Diamagnetism and the Landau bound combined

(a) A particle in the plane has H = Π² + V, where Π = p − A and ħ = 2m = 1. The field curl A is B = r² + 1, and V = 2r². Enclose its lowest energy E₀ over all angular momenta.
(b) As in (a), with B = r² + 6.

Bounds are rounded outwards (lower ones down, upper ones up). Gaps and percentages come from the rounded numbers as printed.

(a) As [Π₁, Π₂] = iB, Π² − B is a square. By the diamagnetic inequality also Π² ≥ div W − W² for any radial field W, with div W = W′ + W/r. Mixing them in shares θ and 1 − θ gives H ≥ U = V + θB + (1 − θ)(div W − W²).

θ = 1 has U = 3r² + 1, and so E₀ ≥ 1.

θ = 0 with W = 7r/5 has
  U = 2r² + (14/5 − 49r²/25) = r²/25 + 14/5
  U − 14/5 = r²/25 ≥ 0
so E₀ ≥ 14/5 = 2.8.

θ = 1/4 with W = 43r/25 has
  U = 2r² + (1/4)(r² + 1) + (3/4)(86/25 − 1849r²/625) = 39r²/1250 + 283/100
  U − 113/40 = 39r²/1250 + 1/200 ≥ 0
so E₀ ≥ 113/40 = 2.825.

Upper bound. Take A azimuthal, of size r³/4 + r/2. Radial states see the potential r⁶/16 + r⁴/4 + 9r²/4. The state ψ = e^(−ar²/2) has ⟨rⁿ⁺²⟩/⟨rⁿ⟩ = (n + 2)/(2a), and kinetic energy a. So ⟨H⟩ = a + 3/(8a³) + 1/(2a²) + 9/(4a), which has a minimum near a = 1.78, and a = 5/3 gives E₀ ≤ 5/3 + 81/1000 + 9/50 + 27/20 = 9833/3000 < 3.278.

So 2.825 ≤ E₀ ≤ 3.278, a gap of 21% of ⟨Π²⟩ (2.13). Numerically (uncertified) E₀ ≈ 3.2612. On the same scale the lower bounds 1.000, 2.800 and 2.825 miss it by 106%, 22% and 20%, and the upper by 0.79%.

(b) θ = 1 has U = 3r² + 6, and so E₀ ≥ 6.

θ = 0 with W = 4r/3 has
  U = 2r² + (8/3 − 16r²/9) = 2r²/9 + 8/3
  U − 8/3 = 2r²/9 ≥ 0
so E₀ ≥ 8/3 > 2.6666.

θ = 9/10 with W = 16r/3 has
  U = 2r² + (9/10)(r² + 6) + (1/10)(32/3 − 256r²/9) = r²/18 + 97/15
  U − 97/15 = r²/18 ≥ 0
so E₀ ≥ 97/15 > 6.4666.

Upper bound. Take A azimuthal, of size r³/4 + 3r. Radial states see the potential r⁶/16 + 3r⁴/2 + 11r². The state ψ = e^(−ar²/2) has ⟨rⁿ⁺²⟩/⟨rⁿ⟩ = (n + 2)/(2a), and kinetic energy a. So ⟨H⟩ = a + 3/(8a³) + 3/a² + 11/a, which has a minimum near a = 3.57, and a = 7/2 gives E₀ ≤ 7/2 + 3/343 + 12/49 + 22/7 = 4731/686 < 6.8966.

So 6.4666 ≤ E₀ ≤ 6.8966, a gap of 6.8% of ⟨Π²⟩ (6.33). Numerically (uncertified) E₀ ≈ 6.89269. On the same scale the lower bounds 6.0000, 2.6666 and 6.4666 miss it by 14%, 67% and 6.7%, and the upper by 0.062%.